Bounds on Li₃⁷⁺ (line with spacings R and 2R, R = 0.8 bohr) carried over from other molecules

Two electrons move in the continuum around fixed nuclei: Li(1), Li(2) and Li(3) lie on a line in that order, with spacings R and 2R, where R = 0.8. In atomic units Ĥ = h₁ + h₂ + 1/r₁₂, with h = −∇²/2 − 3/r_Li(1) − 3/r_Li(2) − 3/r_Li(3). Energies omit the nuclear repulsion, 9/0.8 + 9/1.6 + 9/2.4 = 20.625. The point group is C∞v, of whose rotations about the z axis only multiples of 45° are used to sort the states. How well do certified results for other charges and sizes bound the energy E of its lowest singlet and triplet, with no new integral?

Bounds are rounded outwards (lower ones down, upper ones up), with L/κ and its weighted sum rounded down and the cost of missing charge up. Percentages come from the printed numbers.

Let another molecule have the certified lower bound L, and fit on some of these centres when enlarged κ times. Scaling gives κT − ΣZ/r + 1/r₁₂ ≥ L/κ with its charges Z, where T is the kinetic energy. From a library of solved molecules of comparable charge and size, a linear program picks some, with weights w that use no more repulsion than Ĥ has (Σw ≤ 1), and leave a share t = 1 − Σwκ ≥ 0 of T. If charges totalling z are missing once w is rounded down, they and tT are bounded like a hydrogenic atom, which costs z²/t for singlets and 5z²/(8t) for triplets. Then E is at least Σ wL/κ less that cost. Each row names a molecule, its charges and the centres that it is put on, and κ is the first two centres' distance here over that in the molecule (rounded up if irrational).

singlets of diatomics | L | κ | Z at Li(1) | Z at Li(2) | Z at Li(3) | L/κ | w
Li₂⁴⁺ (3, 3) on Li(1), Li(2) | −13.512 | 0.8/1.25 = 0.64 | 3 | 3 | 0 | −21.113 | 0.5
Be₂⁶⁺ (4, 4) on Li(1), Li(3) | −18.805 | 2.4/2.5 = 0.96 | 4 | 0 | 4 | −19.589 | 0.125
C₂¹⁰⁺ (6, 6) on Li(2), Li(3) | −44.857 | 1.6/1.25 = 1.28 | 0 | 6 | 6 | −35.045 | 0.125
N₂¹²⁺ (7, 7) on Li(1), Li(3) | −57.682 | 2.4/1.5 = 1.6 | 7 | 0 | 7 | −36.052 | 1/7
N₂¹²⁺ (7, 7) on Li(2), Li(3) | −62.137 | 1.6/1 = 1.6 | 0 | 7 | 7 | −38.836 | 3/28
weighted sum |  | 1 | 3 | 3 | 3 | −26.6971 | 1

No charge is missing, so E ≥ −26.6971.

singlets of up to three centres | L | κ | Z at Li(1) | Z at Li(2) | Z at Li(3) | L/κ | w
Li₂He⁶⁺ (2, 3, 3) on Li(1), Li(2), Li(3) | −14.513 | 0.8/1 = 0.8 | 2 | 3 | 3 | −18.142 | 0.14
Li₂He⁶⁺ (3, 2, 3) on Li(1), Li(2), Li(3) | −13.951 | 0.8/1 = 0.8 | 3 | 2 | 3 | −17.439 | 0.719
N₂¹²⁺ (7, 7) on Li(2), Li(3) | −65.942 | 1.6/0.8 = 2 | 0 | 7 | 7 | −32.971 | 0.06
ON¹³⁺ (8, 7) on Li(2), Li(1) | −99.721 | 0.8/0.4 = 2 | 7 | 8 | 0 | −49.861 | 0.08
weighted sum |  | 0.9672 | 2.997 | 2.918 | 2.997 | −21.0457 | 0.999

With z = 0.003 + 0.082 + 0.003 and t = 0.0328, E ≥ −21.0457 − 0.2361 = −21.2818. From above, the library's best singlet trial function for this shape, that of He₃⁴⁺ (2, 2, 2) on Li(1), Li(2), Li(3), with κ = 0.64, has T ≤ 3.748, 1/r₁₂ ≤ 0.966 and Σ1/r ≥ 2.691 at Li(1), 3.073 at Li(2) and 0.701 at Li(3), so E ≤ 3.748/0.64² + (0.966 − 3·2.691 − 3·3.073 − 3·0.701)/0.64 ≤ −19.644.

triplets of diatomics | L | κ | Z at Li(1) | Z at Li(2) | Z at Li(3) | L/κ | w
Li₂⁴⁺ (3, 3) on Li(1), Li(2) | −12.860 | 0.8/1.25 = 0.64 | 3 | 3 | 0 | −20.094 | 0.423
BeLi⁵⁺ (4, 3) on Li(2), Li(3) | −15.518 | 1.6/2 = 0.8 | 0 | 4 | 3 | −19.398 | 0.201
NB¹⁰⁺ (7, 5) on Li(2), Li(3) | −45.865 | 1.6/1.25 = 1.28 | 0 | 7 | 5 | −35.833 | 0.1
N₂¹²⁺ (7, 7) on Li(1), Li(3) | −57.681 | 2.4/1.5 = 1.6 | 7 | 0 | 7 | −36.051 | 0.246
OC¹²⁺ (8, 6) on Li(2), Li(3) | −63.101 | 1.6/1 = 1.6 | 0 | 8 | 6 | −39.439 | 0.027
weighted sum |  | 0.99632 | 2.991 | 2.989 | 2.987 | −25.9155 | 0.997

With z = 0.009 + 0.011 + 0.013 and t = 0.00368, E ≥ −25.9155 − 0.1850 = −26.1005.

triplets of up to three centres | L | κ | Z at Li(1) | Z at Li(2) | Z at Li(3) | L/κ | w
BeLiHe⁷⁺ (2, 4, 3) on Li(1), Li(2), Li(3) | −19.706 | 0.8/0.8 = 1 | 2 | 4 | 3 | −19.706 | 0.5
BeLiHe⁷⁺ (4, 2, 3) on Li(1), Li(2), Li(3) | −18.985 | 0.8/0.8 = 1 | 4 | 2 | 3 | −18.985 | 0.5
weighted sum |  | 1 | 3 | 3 | 3 | −19.3455 | 1

No charge is missing, so E ≥ −19.3455. From above, the library's best triplet trial function for this shape, that of He₃⁴⁺ (2, 2, 2) on Li(1), Li(2), Li(3), with κ = 0.64, has T ≤ 4.022, 1/r₁₂ ≤ 0.374 and Σ1/r ≥ 1.832 at Li(1), 2.060 at Li(2) and 2.141 at Li(3), so E ≤ 4.022/0.64² + (0.374 − 3·1.832 − 3·2.060 − 3·2.141)/0.64 ≤ −17.875.

Solving this system directly shows the losses. In brackets is each bound's distance from the direct upper bound, relative to the ionization energy (the ion's ground energy, from a separate trial function, less this level's upper bound: −10.688 + 19.679 = 8.991 for ¹Σ⁺, −10.688 + 17.911 = 7.223 for ³Σ⁺):

spin | direct enclosure | direct, without electron repulsion | carried lower bounds | carried upper bound
singlet | [−19.679972, −19.679867] | −21.382 (19%) | −26.6971 (78%), −21.2818 (18%) | −19.644 (0.40%)
triplet | [−17.912504, −17.911746] | −18.660 (10%) | −26.1005 (113%), −19.3455 (20%) | −17.875 (0.51%)

The carried bounds alone put the triplet at least 0.2985 above the singlet.